Delsarte–Yudin bounds for 30 particles on the sphere S⁴ with the Riesz repulsion 1/r^(3/2)

N = 30 classical particles lie on the unit sphere in ℝ⁵, and r is the chord between two. The energy E sums 1/r^(3/2) over all 435 pairs, and E₀ is its minimum.

Bounds are rounded outwards (lower ones down, upper ones up). Gaps come from the printed bounds.

With t = x·y = 1 − r²/2, a pair has f(t) = 1/(2 − 2t)^(3/4). The zonal polynomials of S⁴ are P₁ = t, P₂ = (5t² − 1)/4, P₃ = (7t³ − 3t)/4, P₄ = (21t⁴ − 14t² + 1)/8, P₅ = (33t⁵ − 30t³ + 5t)/8, … By the addition theorem, each structure factor S_k = 1 + (1/15) Σ_pairs P_k(t) is a sum of squares. For h = Σ c_k P_k,
E = 450 c₀ − 15 h(1) + Σ_pairs (f − h) + 15 Σ_(k≥1) c_k S_k,
so E₀ ≥ 450 c₀ − 15 h(1) if h ≤ f and c₁, c₂, … ≥ 0.

Where should h touch f? The uniform moments are ⟨t^j⟩ = 0, 1/5, 0, 3/35, 0, … If S₁ to S_m vanished, a particle's 29 partners would have Σ t^j = 30⟨t^j⟩ − 1 = −1, 5, −1, 11/7, −1, … up to j = m. Rule m, the Gauss or Radau quadrature for these sums, puts w partners at each root t of a polynomial. As f's derivatives are nonnegative, its Hermite interpolant there is an h ≤ f. Each has c_k ≥ 0, and proves E₀ ≥ 15 Σ w f. The last column is the rule's own 1 + Σ w P_(m+1)(t), which no real configuration can make negative. All entries are calculated from the unrounded t and w.
m | polynomial | t (w) | f(t) | lower bound | S_(m+1)
1 | 29t + 1 | −1/29 (29) | 0.5797 | 252.1 | −6.2
2 | (t + 1)(7t − 1) | −1 (4.5), 1/7 (24.5) | 0.3536, 0.6675 | 269.1 | −6.0
3 | 6t² + t − 1 | −1/2 (12.8), 1/3 (16.2) | 0.4387, 0.8059 | 280.06 | −1.5
4 | (t + 1)(7t² − 1) | −1 (1), −0.378 (14), 0.378 (14) | 0.3536, 0.4675, 0.8489 | 281.755 | 0
The rule for m = 5 is the same. Rule 4 has S₆ = 4.4, S₇ = 0, S₈ = 0.51, S₉ = 0, S₁₀ = 2.3, and nothing negative up to k = 18, so by duality those degrees add nothing.

For an explicit h of degree 4, round the nodes to −1, −0.4, −0.4, 0.4, 0.4 (doubled where h is tangent). Calculated unrounded and shown to 5 decimals, f's divided differences are
order 0: 0.35355, 0.46199, 0.46199, 0.8722, 0.8722
order 1: 0.18073, 0.24749, 0.51276, 1.09024
order 2: 0.11128, 0.33158, 0.72186
order 3: 0.15736, 0.48785
order 4: 0.23606
h = 0.35355 + 0.18073(t + 1) + 0.11128(t + 1)(t + 0.4) + 0.15736(t + 1)(t + 0.4)² + 0.23606(t + 1)(t + 0.4)²(t − 0.4)
= 0.58886 + 0.4347t + 0.45118t² + 0.48785t³ + 0.23606t⁴
= 0.69933 + 0.64378 P₁ + 0.48684 P₂ + 0.27877 P₃ + 0.08993 P₄.
Here f − h = (t + 1)(t + 0.4)²(t − 0.4)² f⁽⁵⁾(ξ)/120 ≥ 0, h(1) = 2.19865 and E₀ ≥ 281.71.

The best of 1000 numerical descents has, numerically, 2 kinds of site (24 + 6). Its pairs lie at t = −1 (×15), −0.417 (×72), −0.408 (×72), −0.333 (×36), −0.250 (×24), 0 (×12), 0.250 (×24), 0.333 (×36), 0.408 (×72), 0.417 (×72), where f = 0.3536, 0.4579, 0.4599, 0.4793, 0.5028, 0.5946, 0.7381, 0.8056, 0.8814, 0.8908 (at the unrounded t). Its verified energy gives 281.755 ≤ E₀ ≤ 282.161. Random positions average 328.10, so the correlation energy (the amount that the upper bound saves) is 45.94. Relative to the correlation energy, the gap is 65% at degree 1, 28% at 2, 4.6% at 3 and 0.88% at 4.

Of the remaining gap of 0.406, Σ (f − h) supplies 52.5% (all shares are uncertified, and from unrounded values). Here the trial's pairs are assigned to the relaxed optimum's nearest shell in t:
r | partners, relaxed | partners, trial | share of gap
1.115 | 14.0 | 14 | 37.6%
1.660 | 14.0 | 14 | 14.9%
2.000 | 1.0 | 1 | under 0.1%
The S_k supply 47.5%. Forbidding P_k at degree 4 adds the last column to the relative gap. A 0 means zero within the solvers' tolerance.
k | c_k | relaxed S_k | trial S_k | share of gap | loss
1 | 0.639 | 0 | 0 | 0% | 222%
2 | 0.476 | 0 | 1.6×10⁻⁶ | under 0.1% | 64%
3 | 0.269 | 0 | 0 | 0% | 27%
4 | 0.0867 | 0 | 0.15 | 47.5% | 3.7%

No slack term can exceed the gap, so a ground state has every r ≥ 0.63 (by interval bounds on the last f − h; the trial's least is 1.080) and S₁ ≤ 0.406/(15c₁) ≤ 0.043, or |Σx| ≤ 1.2.